Band bottom of a rectangular array of dots and antidots with plane group p2mg

A particle in the infinite continuum has H = −∇²/(4π²) + V. The cell is spanned by perpendicular vectors of lengths 1 and 1.5. With centres in fractional coordinates, V = −20 in discs of radius 0.12 centred at (0.05, 1/4), (0.45, 1/4), (0.55, 3/4) and (0.95, 3/4); V = 20 in discs of radius 0.08 centred at (0, 0) and (1/2, 0); and V = 0 elsewhere. Bound its least energy E₀.

Bounds are rounded outwards (lower ones down, upper ones up), and each term in a sum's upper bound is rounded up. Percentage widths come from the printed numbers.

The discs fill f = 4×π×0.12²/1.5 ≈ 0.12064 and 2×π×0.08²/1.5 ≈ 0.026808 of the cell. So ⟨V⟩ ≈ −1.8766, its variance is σ² ≈ 55.457, and −20 ≤ E₀ ≤ −1.87. Wave vectors are listed in the reciprocal basis, so exp(2πi G·r) is periodic for integers G = (h, j), and |G|² = h² + (4/9)j². The ground state is periodic, and every wave but the constant has kinetic energy t = |G|² ≥ 4/9. Temple's bound fails, since 4/9 − 20 doesn't exceed ⟨V⟩. Capping all those t at 4/9 lowers H to 4/9 + V minus 4/9 times the projector on the constant. So E is a lower bound if 4/9 + V − E is positive, with harmonic mean at least 4/9. At E = −19.62 that mean is 1/(0.12064/(4/9 − 0.38) + 0.026808/(4/9 + 39.62) + 0.852552/(4/9 + 19.62)) ≈ 0.522.

The Fourier coefficients are V(G) = Σ V f F S, where F = 2J₁(x)/x at x = 2π|G| × radius, and S is the mean of exp(−2πi G·r) over the centres. Let w sum |V(G)|² over a set of equivalent G, so that by Parseval the w total σ². Among the first shells, it vanishes for (1, 0) and (1, 2). Off the constant, H ≥ t − 20, so by the Schur complement any E below −176/9 with Σ w/(t − 20 − E) ≤ ⟨V⟩ − E is a lower bound. Try E = −20.02, with F and w calculated from unrounded values:

G | count | t | x | F | S | w | w/(t + 0.02) ≤
(0, 1) | 2 | 4/9 | 0.50, 0.34 | 0.969, 0.986 | 0, 1 | 0.559 | 1.204
(1, 1) | 4 | 13/9 | 0.91, 0.60 | 0.901, 0.955 | −0.309, 0 | 1.8043 | 1.233
(0, 2) | 2 | 16/9 | 1.01, 0.67 | 0.879, 0.945 | −1, 1 | 13.804 | 7.679
(2, 0) | 2 | 4 | 1.51, 1.01 | 0.741, 0.879 | 0.809, 1 | 1.905 | 0.474
(0, 3) | 2 | 4 | 1.51, 1.01 | 0.741, 0.879 | 0, 1 | 0.444 | 0.111
(2, 1) | 4 | 40/9 | 1.59, 1.06 | 0.716, 0.866 | 0, 1 | 0.862 | 0.194

The remaining 36.0787, or 65% of σ², has t ≥ 5 and adds at most 7.187. The total, 18.082, is under ⟨V⟩ − E ≥ 18.143, so E₀ ≥ −20.02, which is worse than −19.62, and even than min V.

Now keep all waves below t = Λ, and write [g] for a function's matrix in them. Schur's bound subtracts ([V²] − [V]²)/(Λ − 20 − E) from [V]. Capping the kinetic energy at Λ replaces [V] by [1/(Λ + V − E)]⁻¹ − Λ + E, since a positive g is at least [1/g]⁻¹. Either way, E is a lower bound if t plus that matrix has no eigenvalue below E.

waves | Λ | Ritz (upper) | Schur | capped | width/(⟨V⟩ − E₀) | time
1 | 4/9 | −1.87 | −22.28 | −19.62 | 145% | 3 ms
9 | 16/9 | −5.73 | −23.53 | −18.56 | 105% | 4 ms
27 | 52/9 | −9.65 | −22.12 | −16.33 | 55% | 6 ms
65 | 136/9 | −13.28 | −17.25 | −14.77 | 12% | 12 ms
199 | 388/9 | −14.02 | −14.39 | −14.29 | 2.2% | 50 ms
599 | 128 | −14.105 | −14.164 | −14.158 | 0.43% | 0.6 s

So −14.158 ≤ E₀ ≤ −14.105. The table's percentages take ⟨V⟩ − E₀ as 12.2284. From 65 waves on, the width falls about as Λ^−1.6. The Ritz state has kinetic energy 4.3, and 92% and 6.0×10⁻⁵% of its weight in the two sets of discs, which fill 12% and 2.7%.

Second-order perturbation theory has Σw/t ≈ 1.258 + 1.249 + 7.765 + 0.476 + 0.111 + 0.194, plus at most 7.216. Its energy, in [−20.15, −12.92], isn't placed on either side of E₀ by these bounds.

At other strengths:

V scaled by | ⟨V⟩ | capped, one wave | E₀ from 199 waves
−1 | 1.88 | −19.57 | [−10.18, −9.58]
0.25 | −0.47 | −4.62 | [−1.723, −1.693]
1 | −1.88 | −19.62 | [−14.29, −14.02]
4 | −7.51 | −79.61 | [−72.93, −71.93]